Limits on short-range order in an alloy on the checkerboard lattice

The infinite checkerboard lattice consists of the integer points (x, y) with x + y odd, with metric R² = x² + y². Only symmetries that also keep the grid of points with x and y both even count. A fraction θ of the sites hold solute atoms (n = 1), and the rest host atoms (n = 0). Each symmetry class of pairs has a mean P = ⟨nᵢnⱼ⟩ and a Warren–Cowley parameter α = (P − θ²)/(θ − θ²).

class | R² | example | pairs per site
1 | 2 | (1,0) to (0,1) | 2
2 | 4 | (−1,0) to (1,0) | 1
2′ | 4 | (0,1) to (2,1) | 1
5′ | 16 | (0,1) to (4,1) | 1

Bound α₅′ from both sides, over all arrangements with (θ, α₁, α₂, α₂′) = (1/5, −0.05, −0.25, −0.15), (1/2, −0.6, 0.8, 0.5) or (1/2, −0.05, −0.9, −0.25).

An inequality that holds in every state of a small cluster can be averaged over all the cluster's symmetry images. That makes it a linear constraint on the moments (θ, P₁, P₂, P₂′, P₅′) in any configuration, periodic or not. Below, a, b, c, … are the values on a cluster's sites, in order, and brackets give the classes of their pairs. Coexisting domains of periodic structures attain any weighted mean of their moments.

For (1/5, −0.05, −0.25, −0.15), P = (1 + 4α)/25.
Trivially P₁ ≥ 0, so α₁ ≥ −1/4. Let I be the pure host, with moments (0, 0, 0, 0, 0). Let II be solute atoms only where y ≡ 0, 2 mod 6 (6-site cell), with moments (1/3, 0, 1/3, 1/6, 1/6). The mixture (2/5) I + (3/5) II attains it.
On the pair a (1,0), b (0,1) [in class 1], L₁ = ⟨b(1−a)⟩ = θ − P₁ ≥ 0.
P₁ = θ − L₁ ≤ 1/5, so α₁ ≤ 1. Let III be the pure solute, with moments (1, 1, 1, 1, 1). The mixture (4/5) I + (1/5) III attains it.

Now fix α₁ = −0.05, so that P₁ = 4/125.
Trivially P₂ ≥ 0, so α₂ ≥ −1/4. Let IV be solute atoms only where y ≡ 1 mod 4 (4-site cell), with moments (1/4, 0, 0, 1/4, 1/4). Let V be solute atoms only where x + y ≡ 1 mod 4 (4-site √2×√2 cell), with moments (1/2, 1/4, 0, 0, 1/2). The mixture (41/125) I + (68/125) IV + (16/125) V attains it.
On (−1,0), (1,0) [in class 2], L₂ = ⟨b(1−a)⟩ = θ − P₂ ≥ 0.
P₂ = θ − L₂ ≤ 1/5, so α₂ ≤ 1. Let VI be solute atoms only where x ≡ 0 mod 2 (2-site cell), with moments (1/2, 0, 1/2, 1/2, 1/2). The mixture (79/125) I + (42/125) VI + (4/125) III attains it.

Now fix α₂ = −0.25, so that P₁ = 4/125 and P₂ = 0.
Trivially P₂′ ≥ 0, so α₂′ ≥ −1/4. Let VII be solute atoms only at (0,1), with periods (2,2), (2,−2) (4-site √2×√2 cell), with moments (1/4, 0, 0, 0, 1/4). The mixture (41/125) I + (68/125) VII + (16/125) V attains it.
On (0,1), (2,1) [in class 2′], L₃ = ⟨b(1−a)⟩ = θ − P₂′ ≥ 0.
P₂′ = θ − L₃ ≤ 1/5, so α₂′ ≤ 1. Let VIII be solute atoms only at (1,0), (0,1), (2,1), (1,2), with periods (4,0), (0,4) (8-site 2×2 cell), with moments (1/2, 1/4, 0, 1/2, 1/2). The mixture (41/125) I + (68/125) IV + (16/125) VIII attains it.

Now fix α₂′ = −0.15, so that P₁ = 4/125, P₂ = 0 and P₂′ = 2/125.
Trivially P₅′ ≥ 0, so α₅′ ≥ −1/4. Let IX be solute atoms only where 3x − y ≡ 1 mod 8 (8-site cell), with moments (1/4, 0, 0, 0, 0). Let X be solute atoms only where x − y ≡ 0 mod 3 (6-site cell), with moments (1/3, 1/6, 0, 0, 0). Let XI be solute atoms only at (−1,−2), (3,−2), (−2,−1), (4,−1), (1,0), (5,0), (0,1), (2,1), (1,2), (5,2), (−2,3), (4,3), (−1,4), (3,4), (0,5), (2,5), with periods (8,0), (0,8) (32-site 4×4 cell), with moments (1/2, 1/4, 0, 1/4, 0). The mixture (37/125) I + (68/125) IX + (12/125) X + (8/125) XI attains it.
On (0,1), (4,1) [in class 5′], L₄ = ⟨b(1−a)⟩ = θ − P₅′ ≥ 0.
P₅′ = θ − L₄ ≤ 1/5, so α₅′ ≤ 1. The mixture (41/125) I + (12/25) VII + (8/125) IV + (16/125) V attains it. These bounds on α₅′ span 100% of a lone pair's range, −1/4 to 1.

For (1/2, −0.6, 0.8, 0.5), P = (1 + α)/4, so P₁ = 1/10, P₂ = 9/20 and P₂′ = 3/8.
On the straight row a (−2,1), b (0,1), c (2,1) [ab, bc in class 2′; ac in 5′], the integer N = a−b+c has ⟨N⟩ = θ and ⟨N²⟩ = 3θ − 4P₂′ + 2P₅′, so N(N−1) ≥ 0 gives L₅ = θ − 2P₂′ + P₅′ ≥ 0.
P₅′ = 2P₂′ + L₅ − θ ≥ 1/4, so α₅′ ≥ 0. Let XII be solute atoms only where 3x + y ≡ 1, 3 mod 8 (8-site cell), with moments (1/2, 1/8, 1/4, 1/4, 0). Let XIII be solute atoms only at (−1,−2), (1,−2), (3,−2), (5,−2), (−2,−1), (0,−1), (−1,0), (1,0), (3,0), (5,0), (−2,1), (0,1), (−2,3), (0,3), (−2,5), (0,5), with periods (8,0), (0,8) (32-site 4×4 cell), with moments (1/2, 1/4, 1/2, 1/4, 0). The mixture (1/2) VI + (1/5) XII + (3/10) XIII attains it.
P₅′ = θ − L₄ ≤ 1/2, so α₅′ ≤ 1. Let XIV be solute atoms only at (1,0), (3,0), (0,1), (0,3), with periods (4,0), (0,4) (8-site 2×2 cell), with moments (1/2, 1/4, 1/2, 0, 1/2). The mixture (3/80) I + (27/40) VI + (1/10) V + (3/20) XIV + (3/80) III attains it. These bounds on α₅′ span 50% of a lone pair's range, −1 to 1.

For (1/2, −0.05, −0.9, −0.25), P = (1 + α)/4, so P₁ = 19/80, P₂ = 1/40 and P₂′ = 3/16.
On the sites of L₅, (a+b+c−1)(a+b+c−2) ≥ 0 gives L₆ = 1 − 3θ + 2P₂′ + P₅′ ≥ 0.
P₅′ = 3θ + L₆ − 1 − 2P₂′ ≥ 1/8, so α₅′ ≥ −1/2. The mixture (1/10) XII + (1/4) V + (13/20) XI attains it.
P₅′ = θ − L₄ ≤ 1/2, so α₅′ ≤ 1. The mixture (1/20) VI + (5/8) V + (13/40) VIII attains it. These bounds on α₅′ span 75% of a lone pair's range, −1 to 1.

The searches whose results were kept took 0.04 s, with candidate clusters and inequalities already listed.